A particle in a floor plan of 15 rectangles

· · · A B ·
C · D E F ·
G H I J K L
M N O · · ·

The columns are 1, 1, 3, 3, 1 and 2 wide, and the rows, from the top, 1, 1, 3 and 1 high. Bound the lowest eigenvalue λ of the continuum −∇² in the lettered region, with ψ = 0 on its walls. How is the kinetic energy shared between the directions?

Bounds, including the ranges in percent, are rounded outwards (lower ones down, upper ones up). Gaps and those ranges come from the printed bounds.

Enlarging the region lowers λ, so the enclosing 11×6 box gives λ ≥ π²(1/121 + 1/36) ≥ 0.3557. Rounding it into a disc of the same area 50 also lowers it (Faber–Krahn), so λ ≥ 2.4048²π/50 ≥ 0.3633. Along a wall-to-wall chord of length ℓ, the kinetic energy is at least π²/ℓ² per unit probability. Summed over the axis-parallel chords through a point, 1/ℓ² is 1/121 + 1/25 = 146/3025 in G, I, J and K; 1/49 + 1/25 = 74/1225 in D, E and F; 1/121 + 1/16 = 137/1936 in H; 1/25 + 1/25 = 2/25 in M and O; 1/25 + 1/16 = 41/400 in A, B and N; 1/121 + 1/9 = 130/1089 in L; and no less in C. So λ ≥ 146π²/3025 ≥ 0.4763.

The inscribed 7×4 rectangle DEFIJK gives λ ≤ 65π²/784 ≤ 0.8183. A better trial state mixes the normalized ground states of four rectangles, each extended by zero: u₁ on DEFIJK (7×4, level 0.8183), u₂ on ABEFJK (4×5, level 1.012), u₃ on GHIMNO (5×4, level 1.012) and u₄ on GHIJKL (11×3, level 1.179). Where they overlap, (∫uᵢuⱼ, ∫∇uᵢ·∇uⱼ) is (0.647, 0.387) for u₁u₂; (0.245, 0.00155) for u₁u₃; (0.822, 0.575) for u₁u₄; (0.496, 0.237) for u₂u₄; (0.477, 0.334) for u₃u₄. These are rounded to the safe side, and ψ = 10u₁ + 3u₂ + 6u₃ + u₄ has ∫ψ² ≥ 239.36 and ∫|∇ψ|² ≤ 168.885, so λ ≤ 0.7056.

Hersch's method gives each shared edge its own number p, and adds p∫ψ² over that edge to the energy on one side and −p∫ψ² on the other, which changes nothing in total. Each rectangle then separates into intervals with these Robin coefficients at their ends (∞ at walls), and λ is at least the lowest rectangle's level. The table gives each interval's two coefficients and its ground state, with rounded constants and coordinates measured within the rectangle, and adds up the exact levels, each rounded down.

rectangle | x ends: ground state | y ends: ground state | level ≥
A | (∞, 1.08): sin(0.829x) | (−1.04, ∞): sinh(0.348(1−y)) | 0.687 − 0.121 = 0.566
B | (−1.08, ∞): sinh(0.494(1−x)) | (−0.72, ∞): sin(0.891(1−y)) | −0.244 + 0.794 = 0.550
C | (∞, ∞): sin(πx) | (−3.06, ∞): sinh(3.05(1−y)) | 9.869 − 9.280 = 0.589
D | (∞, −0.37): sinh(0.194x) | (−0.8, ∞): sin(0.759(1−y)) | −0.038 + 0.576 = 0.538
E | (0.37, 0.69): cos(0.517x − 0.62) | (−0.34, 1.04): sin(0.529(1−y) + 0.47) | 0.266 + 0.279 = 0.545
F | (−0.69, ∞): sin(0.935(1−x)) | (−0.61, 0.72): sinh(0.564(1−y) + 1.1) | 0.874 − 0.318 = 0.556
G | (∞, −0.99): sin(0.173x) | (0.73, 3.06): sin(0.713(3−y) + 0.23) | 0.029 + 0.508 = 0.537
H | (0.99, −0.54): sinh(0.271x + 0.28) | (0.77, ∞): sin(0.783(3−y)) | −0.074 + 0.612 = 0.538
I | (0.54, 0.05): cos(0.369x − 0.97) | (1, 0.8): sin(0.635y + 0.57) | 0.136 + 0.403 = 0.539
J | (−0.05, 0.46): sin(0.282(3−x) + 0.55) | (∞, 0.34): sin(0.678y) | 0.079 + 0.460 = 0.539
K | (−0.46, 0.82): sinh(0.124(1−x) + 0.15) | (∞, 0.61): sin(0.751y) | −0.016 + 0.563 = 0.547
L | (−0.82, ∞): sinh(0.739(2−x)) | (∞, ∞): sin(πy/3) | −0.546 + 1.096 = 0.550
M | (∞, −1.07): sinh(0.461x) | (∞, −0.73): sin(0.876y) | −0.213 + 0.767 = 0.554
N | (1.07, −0.58): sinh(0.335x + 0.32) | (∞, −0.77): sin(0.812y) | −0.113 + 0.659 = 0.546
O | (0.58, ∞): sin(0.744(3−x)) | (∞, −1): y | 0.553

Hence λ ≥ 0.537, set by G. Subdividing tightens this. Each row below uses the optimal p on its grid for the lower bound, and Rayleigh–Ritz with piecewise biquadratic functions for the upper one. Graded parts grow as 1:3:5:… from both ends.

parts per side | numbers p | functions | lower | upper | gap/upper | time
1 | 19 | 39 | 0.541 | 0.604 | 10% | 8 ms
2 equal | 98 | 197 | 0.561 | 0.595 | 5.7% | 20 ms
4 equal | 436 | 873 | 0.575 | 0.592 | 2.9% | 50 ms
8 equal | 1832 | 3665 | 0.5830 | 0.5902 | 1.2% | 0.2 s
8 graded | 1832 | 3665 | 0.5859 | 0.5895 | 0.61% | 0.2 s
16 graded | 7504 | 15009 | 0.5883 | 0.5894 | 0.19% | 0.9 s

The certificate's 0.537 closes 54% of the gap between the chords' 0.4763 and the upper bound 0.5894.

Let T be the ground state's kinetic energy along the x axis. Multiplying that term by t is the same as dividing lengths along the axis by √t, and the new level is at most 0.5894 + (t − 1)T.

t | lower | upper | hence
0.25 | 0.46438 | 0.46538 | T ≤ 0.167
0.64 | 0.5334 | 0.5350 | T ≤ 0.156
0.81 | 0.5597 | 0.5614 | T ≤ 0.157
1.21 | 0.6171 | 0.6190 | T ≥ 0.131
1.44 | 0.6481 | 0.6501 | T ≥ 0.133
4 | 0.9461 | 0.9489 | T ≥ 0.118

With 0.5883 ≤ λ ≤ 0.5894, T is 22% to 27% of λ along x (the best trial state has 24.4%).